Sum-rule bounds on the frontier π polarizability of the perylene radical cation

The perylene radical cation, C₂₀H₁₂⁺, has the SMILES c1cc2cccc3c4cccc5cccc(c(c1)c23)c54 when neutral, whose order numbers its heavy atoms. It is held planar, with these (y, z) in Å and their images under y → −y and z → −z: C1 (−2.43, −2.87), C2 (−1.23, −3.56), C3 (0, −2.86), C6 (2.44, −1.48), C7 (1.25, −0.73), C19 (0, −1.43). Hydrogens lie on the outer bisectors, with C–H = 1.09 Å. Ĥ is the Coulomb Hamiltonian of 19 π electrons (112 more are frozen) in 12 orbitals: π₁² π₂² π₃² π₄² π₅² π₆² π₇² π₈² π₉² π₁₀¹ of Hartree–Fock (ROHF) in 6-31G, and the lowest 2 of the 10 virtual π combinations closest to the STO-3G space. Its rounded integrals define a finite-basis problem, not the continuum one. Energies are in Eh, with totals counted from E(ROHF) = −763.916 Eh. The spin-averaged Fock levels are π₁ −0.708 (11% each on C19 and C20), π₂ −0.660 (12% each on C12 and C3), π₃ −0.616, π₄ −0.570, π₅ −0.565 (10% each on C12 and C3), π₆ −0.472 (10% each on C12 and C3), π₇ −0.469 (21% each on C19 and C20), π₈ −0.463 (13% each on C12 and C3), π₉ −0.461, π₁₀ −0.289, π₁₁ −0.038 and π₁₂ 0.068 (21% each on C19 and C20). Percentages are uncertified weights of orbitals on atoms and, below, of vectors in excitations i → a of the ROHF determinant (only the largest are listed).

ψ is the lowest of 2130 ²Au states (in D₂h). An excited state n, at ω above it, has strength s = |⟨n|Z|ψ⟩|², where Z sums the electrons' coordinates. Bound α_zz = 2Σs/ω, and likewise α_yy, in atomic units, from the sums m_k = Σsωᵏ, which are expectation values in ψ, and a sharp floor under ω. Bounds are rounded outwards. Widths are taken from the printed bounds; other table entries, intermediate steps and diagnostics use unrounded values.

Z takes ψ into 2145 excited ²B₁g states, as 43% π₉ → π₁₀, 26% π₁₀ → π₁₁ and 19% π₈ → π₁₂. The lowest (85% π₉ → π₁₀) has ω ≥ Δ = 0.095. Both ψ and Δ come from an untimed diagonalization, and are then verified. The sums are m₀ = 21.3597, m₁ = 5.25742, m₂ = 1.81665 and m₃ = 0.883988. Putting every ω at Δ gives Unsöld's α_zz ≤ 2m₀/Δ = 42.719/0.095 ≈ 450. The mean is a₁ = m₁/m₀ = 0.24614, so by convexity α_zz ≥ 42.719/0.24614 ≈ 173. With the variance b₁² = m₂/m₀ − a₁² ≈ 0.024467, the worst case is a 2×2 matrix with elements a₁, b₁ and a* that has one level at Δ. That needs a* = 0.095 + 0.024467/(0.24614 − 0.095) ≈ 0.2569, so α_zz ≤ 42.719/(0.24614 − 0.024467/0.2569) ≈ 284. From m₃ the true element is a₂ ≈ 0.5897, and 42.719/(0.24614 − 0.024467/0.5897) ≈ 208 is a lower bound again. In general the sums through m_2k fix k Lanczos steps, and α_zz = 2m₀/(a₁ − b₁²/(a₂ − b₂²/…)). As the derivatives of 1/ω alternate in sign, this is too low when cut off after a_k (Gauss), and too high when closed by the a* that puts a pole at Δ (Radau):
k | a_k | b_k | a* | α_zz ≥ | ≤ | width/middle
1 | 0.2461 | 0.1564 | 0.2569 | 173 | 284 | 49%
2 | 0.5897 | 0.3662 | 0.4978 | 208 | 252 | 19%
3 | 0.8348 | 0.3539 | 0.4667 | 225 | 242 | 7.3%
4 | 0.9907 | 0.4794 | 0.5336 | 230.8 | 237.3 | 2.8%
5 | 1.055 | 0.6085 | 0.8047 | 232.8 | 236.0 | 1.4%
6 | 1.252 | 0.6648 | 1.083 | 234.1 | 235.6 | 0.64%
7 | 1.471 | 0.6435 | 1.160 | 234.93 | 235.49 | 0.24%
8 | 1.557 | 0.6398 | 1.128 | 235.28 | 235.46 | 0.076%
9 | 1.578 | 0.6445 | 1.018 | 235.390 | 235.447 | 0.024%

The 9 steps take 38 ms. At k = 2, Gauss puts the rounded strengths 18.58 at 0.186 and 2.78 at 0.650, and Radau 7.90 at 0.095, 12.83 at 0.305 and 0.63 at 0.933. The uncertified spectrum's main lines are 4.11 at 0.095 (85% π₉ → π₁₀), 9.00 at 0.171 (81% π₁₀ → π₁₁) and 1.71 at 0.346 (24% π₈ → π₁₂). Radau's pole at Δ gives 66% of its bound, and the real level 37% of α_zz. The upper side has 38% of the unrounded slack. The oscillator strengths sum to 2m₁ = 10.5, against 19 active electrons.

Y takes ψ into 2145 excited ²B₂g states, as 40% π₆ → π₁₁, 23% π₈ → π₁₀ and 20% π₉ → π₁₂. The lowest (60% π₈ → π₁₀) has ω ≥ Δ = 0.094. Here m₀ = 15.50, so α_yy ≤ 31.01/0.094 ≈ 330, and then:
k | a_k | b_k | a* | α_yy ≥ | ≤ | width/middle
1 | 0.2974 | 0.1333 | 0.1813 | 104 | 156 | 40%
2 | 0.3782 | 0.3235 | 0.6254 | 123 | 146 | 17%
3 | 0.8637 | 0.3583 | 0.6329 | 135.7 | 143.2 | 5.4%
4 | 1.001 | 0.4882 | 0.7414 | 139.5 | 142.4 | 2.1%
5 | 1.172 | 0.5562 | 0.8127 | 140.9 | 142.1 | 0.85%
6 | 1.360 | 0.5957 | 0.7426 | 141.45 | 141.91 | 0.32%

By each table's last row, the difference α_zz − α_yy lies in [93.480, 93.997], and its sign is settled at k = 1. At a frequency ν < 0.095, 2/ω becomes 1/(ω − ν) + 1/(ω + ν). At k = 9, the ν² coefficient of α_zz lies in [13360, 13439], and α_zz(ν) in:
ν | k = 1 | k = 2 | k = 9
0.029 | [176, 308] | [213, 270] | [247.50, 247.66]
0.057 | [183, 415] | [229, 349] | [296.7, 297.9]
0.086 | [197, 1342] | [263, 1014] | [607, 661]